A donor in a parabolic dot

The confinement has ω_x = 0.1, ω_y = 0.5 and ω_z = 1. In effective atomic units and without spin, H = ½p² + 0.005x² + 0.125y² + ½z² − 1/r. Enclose E, the lowest level with odd parity under x → −x, even parity under y → −y and even parity under z → −z, in the 3D continuum.

Bounds, including intermediate ones, are rounded outwards (lower ones down, upper ones up). Gaps and percentages come from the printed numbers.

Expanded, H = H₀ − 1/r with H₀ = ½p² + 0.005x² + 0.125y² + ½z². Its normal modes have Ω = 0.1 along x, with one quantum of 0.1 for the odd parity; Ω = 0.5 along y; Ω = 1 along z. So its spectrum in the sector starts at E₀ = 0.9.

Dropping the harmonic terms leaves the Coulomb level n = 2, so E ≥ −1/8. Giving 0.225p² to the attraction puts its level n = 2 at −0.125/0.45. Then H₀ − 0.225p² starts at 0.9·√0.55 ≥ 0.6674. Together, E ≥ 0.3896. From above, the trial function r e^(−λr) with nℓ, abs(m) = 2p, 1 has ⟨H⟩ = 0.5λ² − 0.5λ + 0.96/λ², and λ = 1.3 gives E ≤ 0.7631.

To prove E ≥ ε, show that H − ε has no negative eigenvalue. For a share t of the kinetic energy, write H − ε = [t(p² + λ²)/2 − 1/r] + W. The bracket is diagonal in the Sturmians, which are Coulomb functions with the common exponent λ and ⟨1/r⟩ = 1. Its entries are tλn − 1, with n = radial nodes + ℓ + 1, so only the first few are negative. If W ≥ 0, then W ≥ WP(PWP)⁻¹PW for any projector P (Aronszajn), and with P on a few Sturmians that leaves a finite matrix. For one function φ, with w = ⟨s, Wφ⟩ on each Sturmian s, the determinant changes sign, so that one negative eigenvalue is lifted, if ⟨φ, Wφ⟩ + Σw²/(tλn − 1) < 0. Sturmians left out of a table have w = 0.

Take t = 0.28, λ = 1.5 and ε = 0.448. Then H₀ − 0.14p² starts at 0.9·√0.72 ≥ 0.76367. That is at least ε + tλ²/2 = 0.763, so W ≥ 0. For the single Sturmian φ with nℓ, abs(m) = 2p, 1,
  Wφ = [2.16/r − 1.573 + 0.005x² + 0.125y² + ½z²]φ.
The table has each operator's element between s and φ at λ = 1. By scaling, w is their sum with the weights −1.573/1.5 ≈ −1.0487, 0.005/1.5³ ≈ 0.0014815, 0.125/1.5³ ≈ 0.037037 and 0.5/1.5³ ≈ 0.14815, plus 2.16 for s = φ.
s (nℓ, abs(m)) | overlap | x² | y² | z² | w | tλn − 1 | w²/(tλn − 1)
2p, 1 | 2 | 9 | 3 | 3 | 0.6315 | −0.16 | −2.492
3p, 1 | −1 | −27/2 | −9/2 | −9/2 | 0.1954 | 0.26 | 0.1469
4p, 1 | 0 | 27√10/10 | 9√10/10 | 9√10/10 | 0.5397 | 0.68 | 0.4283
4f, 3 | 0 | 6 | −6 | 0 | −0.2133 | 0.68 | 0.06691
4f, 1 | 0 | −6√15/5 | −2√15/5 | 8√15/5 | 0.8538 | 0.68 | 1.072
5p, 1 | 0 | −9√5/10 | −3√5/10 | −3√5/10 | −0.1272 | 1.1 | 0.01471
5f, 3 | 0 | −3√2/2 | 3√2/2 | 0 | 0.07542 | 1.1 | 0.0052
5f, 1 | 0 | 3√30/10 | √30/10 | −2√30/5 | −0.3019 | 1.1 | 0.08286
The last column and ⟨φ, Wφ⟩ = 0.6315 add up to −0.044 < 0. That lifts the bracket's only negative entry, so E ≥ 0.448.

Now P takes all Sturmians with n ≤ N. The upper bound is Rayleigh–Ritz's in the same shells, with its own λ, and both are checked in interval arithmetic.
N | functions | λ | t | lower | upper | gap/binding | seconds, given λ
2 | 1 | 1.6 | 0.254 | 0.449 | 0.77 | 0.82 | 0.01
3 | 2 | 1.2 | 0.354 | 0.467 | 0.71 | 0.62 | 0.01
4 | 5 | 1.7 | 0.216 | 0.484 | 0.563 | 0.20 | 0.01
6 | 14 | 2 | 0.162 | 0.4989 | 0.521 | 0.056 | 0.02
8 | 30 | 1.5 | 0.246 | 0.5033 | 0.5099 | 0.017 | 0.02
11 | 70 | 2 | 0.1595 | 0.50595 | 0.50712 | 0.0030 | 0.06
15 | 168 | 2.5 | 0.1097 | 0.506287 | 0.506368 | 2.1e-4 | 0.2
21 | 440 | 3 | 0.07938 | 0.5063166 | 0.5063183 | 4.3e-6 | 2
The binding energy obeys 0.3936817 ≤ E₀ − E ≤ 0.3936834, and relative gaps use its lower end. The earlier lower bounds fall short of the best upper one by 160% (free atom), 30% (shared kinetic energy) and 15% (one-function projection). For a host like CdTe (mass 0.1, permittivity 10) the energy unit is 27.2 meV, so this level lies about 10.7 meV below E₀.

Keeping only the lowest angular momenta, at N = 15 and the same λ, with t searched afresh:
max ℓ | its weight in ψ at N = 21 (uncertified) | lower | upper
1 | 0.8297 | 0.447 | 0.69
3 | 0.1413 | 0.490 | 0.550
5 | 0.0238 | 0.5017 | 0.518
7 | 0.0042 | 0.5051 | 0.5094
9 | 7.9e-4 | 0.50601 | 0.50710

The best Ritz function's moments (uncertified), with the first trial's in brackets, are ⟨1/r⟩ ≈ 0.483 (0.650), ⟨x²⟩ ≈ 5.98 (2.66), ⟨y²⟩ ≈ 0.859 (0.888) and ⟨z²⟩ ≈ 0.473 (0.888).

Other levels, bounded the same way:
sector | level | lower | upper | level − E ≥ | ≤
even in x, even in y, even in z | 1 | −0.16942 | −0.16940 | −0.67574 | −0.67571
even in x, even in y, odd in z | 1 | 1.19948 | 1.19949 | 0.69316 | 0.69318
odd in x, even in y, odd in z | 1 | 1.55874 | 1.55881 | 1.05242 | 1.05250

Varying a factor on the confining frequencies:
factor | E₀ | binding at least | at most
0.3 | 0.27 | 0.25677 | 0.25678
0.7 | 0.63 | 0.34408 | 0.34409
1 | 0.9 | 0.39368 | 0.39369
1.4 | 1.26 | 0.44949 | 0.44952